Temple and Schur bounds for Fe₃ as a triangle

All 3 sites are Fe³⁺ (s = 5/2). H = Σ J Sᵢ·Sⱼ over 3 bonds (model values, cm⁻¹):
J = 40 on 1–2
J = 35 on 2–3
J = 30 on 1–3
Bound E(S), the lowest energy of total spin S, and find the ground state's spin.

Bounds are rounded outwards (lower ones down, upper ones up), and the squared elements w and the terms of Schur's sum are rounded up. Errors and differences come from the printed numbers.

With S(…) summing spins, H is H₀ = 30 S₁·S₃ + 35 S(1,3)·S₂ plus V = 5 S₁·S₂. If S(1,3) has spin a, H₀ has Kambe's levels ε = −2.5 a(a+1) + 17.5 S(S+1) − 415.625. Also 5 S₁·S₂ ≥ −5×(5/2)×(5/2 + 1) = −43.75.

By Weyl, a sector's nth level is at least its nth ε − 43.75; ρ is this bound for n = 2. Its first Kambe state has ⟨H⟩ = η ≥ E, where each bond of V adds J × projection factors × the dot product of the groups it joins. V's squared elements w to other states follow from 6j symbols, and only nonzero ones are listed. Temple gives E ≥ η − Σw/(ρ − η) if η < ρ. The Schur complement gives E ≥ L if L < ρ and Σ w/(ε − 43.75 − L) ≤ η − L.

S = 3/2, 4 multiplets: a = 4 at ε = −400, 3 at −380, 2 at −365, 1 at −355.
  η = −400 + 5×(1/2)×(−25/2) = −431.25, and ρ = −423.75.
  To a = 3 at −380: w = 5²×75/28 < 66.97
  Temple: E ≥ −431.25 − 66.97/7.5 ≥ −440.18.
  Schur: L = −436.51 works, as 66.97/12.76 ≤ 5.249 ≤ 5.26.

S = 1/2, 2 multiplets: a = 3 at ε = −432.5, 2 at −417.5.
  η = −432.5 + 5×(1/2)×(−10) = −457.5, and ρ = −461.25.
  To a = 2 at −417.5: w = 5²×27/16 < 42.19
  Temple fails, as η ≥ ρ.
  Schur: L = −466.14 works, as 42.19/4.89 ≤ 8.628 ≤ 8.64.

Diagonalization certifies −433.536 ≤ E(3/2) ≤ −433.535. Errors from that upper end, relative to η − E ≈ −431.25 + 433.535 = 2.285, with Schur and Ritz keeping the lowest Kambe states exactly:
  Weyl: ≥ −443.75 (447%)
  Temple: ≥ −440.18 (291%)
  1 state: ≥ −436.51 (130%), ≤ −431.25 (100%)
  2 states: ≥ −433.79 (11%), ≤ −433.33 (9.0%)
  3 states: ≥ −433.549 (0.61%), ≤ −433.523 (0.53%)
Second-order perturbation theory, −431.25 − 66.97/20 ≈ −434.60, is too low by 47% of η − E.

For other spins Weyl gives E(5/2) ≥ −381.25 from a = 5, E(7/2) ≥ −258.75 from a = 5, E(9/2) ≥ −101.25 from a = 5, and no less for the rest. So S = 1/2 is lowest, by between −433.536 + 457.5 = 23.964 and −433.535 + 466.14 = 32.605 cm⁻¹.